Cutting a C₁₈H₁₄ dianion with three hexagons into fragments: lower bounds in the extended Hubbard model

The neutral parent is C₁₈H₁₄, with the SMILES C=Cc1c2ccccc2c(C=C)c2ccccc12. Its 18 carbons, numbered in that order, have one π orbital each, and the 20 bonds are 1–2–…–12, 13–14–15–16–17–18, 3–18, 4–9, 10–13 and 13–18. The Hamiltonian is H = −t Σ hᵢⱼ + U Σ nᵢ↑nᵢ↓ + V Σ (nᵢ − 1)(nⱼ − 1), where hᵢⱼ = Σσ (c†ᵢσ cⱼσ + h.c.) hops along a bond. Here t = 1, U = 6 and V = 1 on the bonds, so energies are in units of t.

We bound E₀, the lowest energy of this finite lattice model with 20 π electrons, using interacting pieces of at most six atoms.

Bounds are rounded outwards (lower ones down, upper ones up, after a tiny safety margin that can shift even round values). Gaps and percentages come from the printed numbers.

From above, the best determinant found, which breaks spin symmetry with |n↑ − n↓| up to 0.87, gives 2.471 and a matrix-product state of bond dimension 200 gives E₀ ≤ −0.373, with a hopping energy of −18.2. For a lower bound, put xᵢ = nᵢ − 1 and qᵢ = xᵢ²/2. Since Σxᵢ = 2, the on-site terms equal 6Σqᵢ + 6, and any multiple μ(Σxᵢ − 2) can be subtracted. If H is cut into pieces, E₀ is at least the sum of their lowest eigenvalues, each taken over all electron numbers N and spins S (Anderson's bound).

Start with the bonds. Each term is shared equally among those of the 20 pieces that contain it. Here μ = 3.6, which leaves a constant of 13.2. Like pieces share a row.

piece | how many | N, S | energy ≥
−h₁₂ + 6q₁ + 3q₂ − 3.6x₁ − 1.8x₂ + x₁x₂ | 2 | 3, 1/2 | −1.462
−h₂₃ + 3q₂ + 2q₃ − 1.8x₂ − 1.2x₃ + x₂x₃ | 6 | 2, 0 | −1.427
−h₃₄ + 2(q₃ + q₄) − 1.2(x₃ + x₄) + x₃x₄ | 6 | 2, 0 | −1.562
−h₅₆ + 3(q₅ + q₆) − 1.8(x₅ + x₆) + x₅x₆ | 6 | 3, 1/2 | −1.301

So E₀ ≥ 13.2 − 2×1.462 − 6×1.427 − 6×1.562 − 6×1.301 = −15.464. The pieces' ground states disagree: ⟨q₅⟩ is 0.173 in {4, 5} but 0.250 in {5, 6} (the symmetry-averaged trial state has 0.119). Moving a little of a term to the piece where it contributes the higher energy raises the sum.

The next table tunes the shares, then adds a free-electron piece that spans the whole graph (its minimum is −Σ|one-electron levels|), and then lets overlapping pieces trade terms Sᵢ·Sⱼ, xᵢxⱼ and longer hops that cancel in the sum. Each entry has its own tuned μ. A piece that lies inside a larger one is dropped. A linking piece is a bond that those rings miss, with its neighbours if that makes at most six.

pieces | how many | atoms in each | equal | tuned | free piece | trades | gap/hopping energy | seconds
bonds | 20 | 2 | −15.11 | −14.65 | −8.31 | −8.31 | 44% | 0.4
stars (an atom and its neighbours) | 16 | 3–4 | −5.05 | −3.54 | −3.54 | −3.33 | 16% | 0.6
connected triples | 28 | 3 | −7.22 | −5.75 | −5.08 | −4.42 | 22% | 0.8
hexagons with linking pieces | 5 | 5–6 | −2.77 | −2.03 | −2.03 | −1.90 | 8.4% | 6.7
connected sets of four | 48 | 4 | −6.85 | −3.02 | −3.02 | −2.82 | 13% | 5.1
bonds with all their neighbours | 18 | 4–6 | −5.02 | −2.44 | −2.44 | −2.18 | 9.9% | 18

For the hexagons with linking pieces, the three steps remove 31%, 0% and 5% of the equal shares' gap.

Here is a whole certificate on the hexagons with linking pieces, with the shares from the column “tuned” rounded. Here μ = 2, which leaves a constant of 10. Copies are images under the symmetries of H. A piece's slack is its mean in the symmetry-averaged trial state less its bound.

piece | copies | N, S | energy ≥ | slack
−(h₁₂ + h₂₃) − 0.8(h₃₄ + h₃,₁₈) + 6(q₁ + q₂) + 5.4q₃ + 1.7(q₄ + q₁₈) − 2(x₁ + x₂) − 1.7x₃ − 0.5(x₄ + x₁₈) + x₁x₂ + x₂x₃ + 0.9(x₃x₄ + x₃x₁₈) | 2 | 5, 1/2 | −2.218 | 0.448
−0.2(h₃₄ + h₃,₁₈ + h₉,₁₀ + h₁₀,₁₃) − 0.1(h₄₉ + h₁₃,₁₈) + 0.6(q₃ + q₄ + q₉ + q₁₀ + q₁₃ + q₁₈) − 0.3(x₃ + x₁₀) − 0.2(x₄ + x₉ + x₁₃ + x₁₈) + 0.1(x₃x₄ + x₃x₁₈ + x₄x₉ + x₉x₁₀ + x₁₀x₁₃ + x₁₃x₁₈) | 1 | 7, 1/2 | −0.805 | 0.290
−(h₄₅ + h₅₆ + h₆₇ + h₇₈ + h₈₉) − 0.9h₄₉ + 3.7(q₄ + q₉) + 6(q₅ + q₆ + q₇ + q₈) − 1.3(x₄ + x₉) − 2(x₅ + x₆ + x₇ + x₈) + x₄x₅ + x₅x₆ + x₆x₇ + x₇x₈ + x₈x₉ + 0.9x₄x₉ | 2 | 7, 1/2 | −3.433 | 0.274

So E₀ ≥ 10 − 2×2.218 − 0.805 − 2×3.433 = −2.107. The slacks of all copies add up to 1.734, which is this certificate's gap, and 52% of that lies in the piece on {1, 2, 3, 4, 18} and its image. The best entry in the table of all the cuts gives −1.90 ≤ E₀ ≤ −0.373.